Bounding H² instead of H: six Pauli strings on three qubits

Each site has a spin ½ with Pauli matrices X, Y, Z, and a string is a product of these. Enclose the lowest eigenvalue E₀ of
  (a) H = −X₁Y₃ + 2Y₁Y₃ + 2X₂X₃ + 2Z₂Z₃ + 2X₁X₂X₃ + 2X₁Z₂Z₃
  (b) H = −3X₁Y₃ − 2Y₁Y₃ − 4X₂X₃ + 2Z₂Z₃ + X₁X₂X₃ − 4X₁Z₂Z₃
  (c) H = −X₁Y₃ − Y₁Y₃ − X₂X₃ − Z₂Z₃ + X₁X₂X₃ − X₁Z₂Z₃

Bounds are rounded outwards (lower ones down, upper ones up). Percentages come from the rounded numbers as printed.

(a) A sum Σ aP of mutually anticommuting strings squares to Σ a², so it is at least −√(Σ a²). Splitting the terms into such groups,
  2Z₂Z₃ − X₁Y₃ + 2Y₁Y₃ ≥ −√(4 + 1 + 4) = −3
  2X₂X₃ + 2X₁X₂X₃ + 2X₁Z₂Z₃ ≥ −6 (term by term)
and E₀ ≥ −9.

In H², only commuting pairs leave cross terms:
  2(2Y₁Y₃)(2X₁X₂X₃) = −8Z₁X₂Z₃
  2(2Y₁Y₃)(2X₁Z₂Z₃) = 8Z₁Z₂X₃
  2(2X₂X₃)(2Z₂Z₃) = −8Y₂Y₃
  2(2X₂X₃)(2X₁X₂X₃) = 8X₁
  2(2X₂X₃)(2X₁Z₂Z₃) = −8X₁Y₂Y₃
  2(2Z₂Z₃)(2X₁X₂X₃) = −8X₁Y₂Y₃
  2(2Z₂Z₃)(2X₁Z₂Z₃) = 8X₁
  2(2X₁X₂X₃)(2X₁Z₂Z₃) = −8Y₂Y₃
So H² = 21 − 8Z₁X₂Z₃ + 8Z₁Z₂X₃ − 16Y₂Y₃ + 16X₁ − 16X₁Y₂Y₃.

Grouping again,
  16X₁ + 8Z₁Z₂X₃ ≤ √(256 + 64) = 8√5
  −8Z₁X₂Z₃ − 16X₁Y₂Y₃ ≤ √(64 + 256) = 8√5
  −16Y₂Y₃ ≤ 16
Thus H² ≤ 37 + 16√5 and E₀ ≥ −8.531.

For an upper bound, take the state (unnormalized, with Z = 1 on ↑):
  |↑↑↑⟩ + 4|↑↑↓⟩ − 4|↑↓↑⟩ + |↑↓↓⟩ − |↓↑↑⟩ + 4|↓↑↓⟩ − 4|↓↓↑⟩ − |↓↓↓⟩ on sites 1, 2 and 3, with ⟨X₁Y₃⟩ = 0, ⟨Y₁Y₃⟩ = −8/17, ⟨X₂X₃⟩ = ⟨Z₂Z₃⟩ = −15/17, ⟨X₁X₂X₃⟩ = ⟨X₁Z₂Z₃⟩ = −1
This gives ⟨H⟩ = 2·(−8/17) + 2·(−15/17) + 2·(−15/17) + 2·(−1) + 2·(−1) = −144/17 ≤ −8.4705.

Hence −8.531 ≤ E₀ ≤ −8.4705, a gap of 0.71% of the trial energy's depth below the spectrum's mean (at 0). Numerically (uncertified) E₀ ≈ −8.5309, so the upper bound has over 99% of the slack.

(b) Grouping the terms,
  −4X₂X₃ − 3X₁Y₃ − 2Y₁Y₃ ≥ −√(16 + 9 + 4) = −√29
  X₁X₂X₃ + 2Z₂Z₃ − 4X₁Z₂Z₃ ≥ −7 (term by term)
and E₀ ≥ −7 − √29 ≥ −12.3852.

The cross terms are
  2(−2Y₁Y₃)(X₁X₂X₃) = 4Z₁X₂Z₃
  2(−2Y₁Y₃)(−4X₁Z₂Z₃) = 16Z₁Z₂X₃
  2(−4X₂X₃)(2Z₂Z₃) = 16Y₂Y₃
  2(−4X₂X₃)(X₁X₂X₃) = −8X₁
  2(−4X₂X₃)(−4X₁Z₂Z₃) = −32X₁Y₂Y₃
  2(2Z₂Z₃)(X₁X₂X₃) = −4X₁Y₂Y₃
  2(2Z₂Z₃)(−4X₁Z₂Z₃) = −16X₁
  2(X₁X₂X₃)(−4X₁Z₂Z₃) = 8Y₂Y₃
So H² = 50 + 4Z₁X₂Z₃ + 16Z₁Z₂X₃ + 24Y₂Y₃ − 24X₁ − 36X₁Y₂Y₃.

Grouping again,
  −24X₁ + 4Z₁X₂Z₃ ≤ √(576 + 16) = 4√37
  16Z₁Z₂X₃ − 36X₁Y₂Y₃ ≤ √(256 + 1296) = 4√97
  24Y₂Y₃ ≤ 24
Thus H² ≤ 74 + 4√37 + 4√97 and E₀ ≥ −11.7357.

For an upper bound, take the state:
  (1 + i)|↑↑↑⟩ + 7|↑↑↓⟩ + 7|↑↓↑⟩ + (−1 − i)|↑↓↓⟩ + (1 − i)|↓↑↑⟩ − 7|↓↑↓⟩ − 7|↓↓↑⟩ + (−1 + i)|↓↓↓⟩ on sites 1, 2 and 3, with ⟨X₁Y₃⟩ = ⟨Y₁Y₃⟩ = 14/51, ⟨X₂X₃⟩ = 47/51, ⟨Z₂Z₃⟩ = −47/51, ⟨X₁X₂X₃⟩ = −49/51, ⟨X₁Z₂Z₃⟩ = 49/51
This gives ⟨H⟩ = −3·(14/51) − 2·(14/51) − 4·(47/51) + 2·(−47/51) − 49/51 − 4·(49/51) = −199/17 ≤ −11.7058.

Hence −11.7357 ≤ E₀ ≤ −11.7058, a gap of 0.26% of the trial energy's depth below the spectrum's mean (at 0). Numerically E₀ ≈ −11.7152, so the lower bound has 69% of the slack.

(c) Grouping the terms,
  −Z₂Z₃ − X₁Y₃ − Y₁Y₃ ≥ −√(1 + 1 + 1) = −√3
  −X₂X₃ + X₁X₂X₃ − X₁Z₂Z₃ ≥ −3 (term by term)
and E₀ ≥ −3 − √3 ≥ −4.7321.

The cross terms are
  2(−Y₁Y₃)(X₁X₂X₃) = 2Z₁X₂Z₃
  2(−Y₁Y₃)(−X₁Z₂Z₃) = 2Z₁Z₂X₃
  2(−X₂X₃)(−Z₂Z₃) = −2Y₂Y₃
  2(−X₂X₃)(X₁X₂X₃) = −2X₁
  2(−X₂X₃)(−X₁Z₂Z₃) = −2X₁Y₂Y₃
  2(−Z₂Z₃)(X₁X₂X₃) = 2X₁Y₂Y₃
  2(−Z₂Z₃)(−X₁Z₂Z₃) = 2X₁
  2(X₁X₂X₃)(−X₁Z₂Z₃) = 2Y₂Y₃
So H² = 6 + 2Z₁X₂Z₃ + 2Z₁Z₂X₃.

Grouping again,
  2Z₁Z₂X₃ + 2Z₁X₂Z₃ ≤ 4 (term by term)
Thus H² ≤ 10 and E₀ ≥ −√10 ≥ −3.1623.

For an upper bound, take the state:
  3|↑↑↑⟩ + 3|↑↑↓⟩ + 3|↑↓↑⟩ − 3|↑↓↓⟩ + (3 − i)|↓↑↑⟩ + (−3 + i)|↓↑↓⟩ + (−3 + i)|↓↓↑⟩ + (−3 + i)|↓↓↓⟩ on sites 1, 2 and 3, with ⟨X₁Y₃⟩ = 6/19, ⟨Y₁Y₃⟩ = ⟨X₁Z₂Z₃⟩ = 18/19, ⟨X₂X₃⟩ = ⟨Z₂Z₃⟩ = 0, ⟨X₁X₂X₃⟩ = −18/19
This gives ⟨H⟩ = −6/19 − 18/19 − 18/19 − 18/19 = −60/19 ≤ −3.1578.

Hence −3.1623 ≤ E₀ ≤ −3.1578, a gap of 0.14% of the trial energy's depth below the spectrum's mean (at 0). Numerically E₀ ≈ −3.16228, so the upper bound has all of the slack, but for rounding.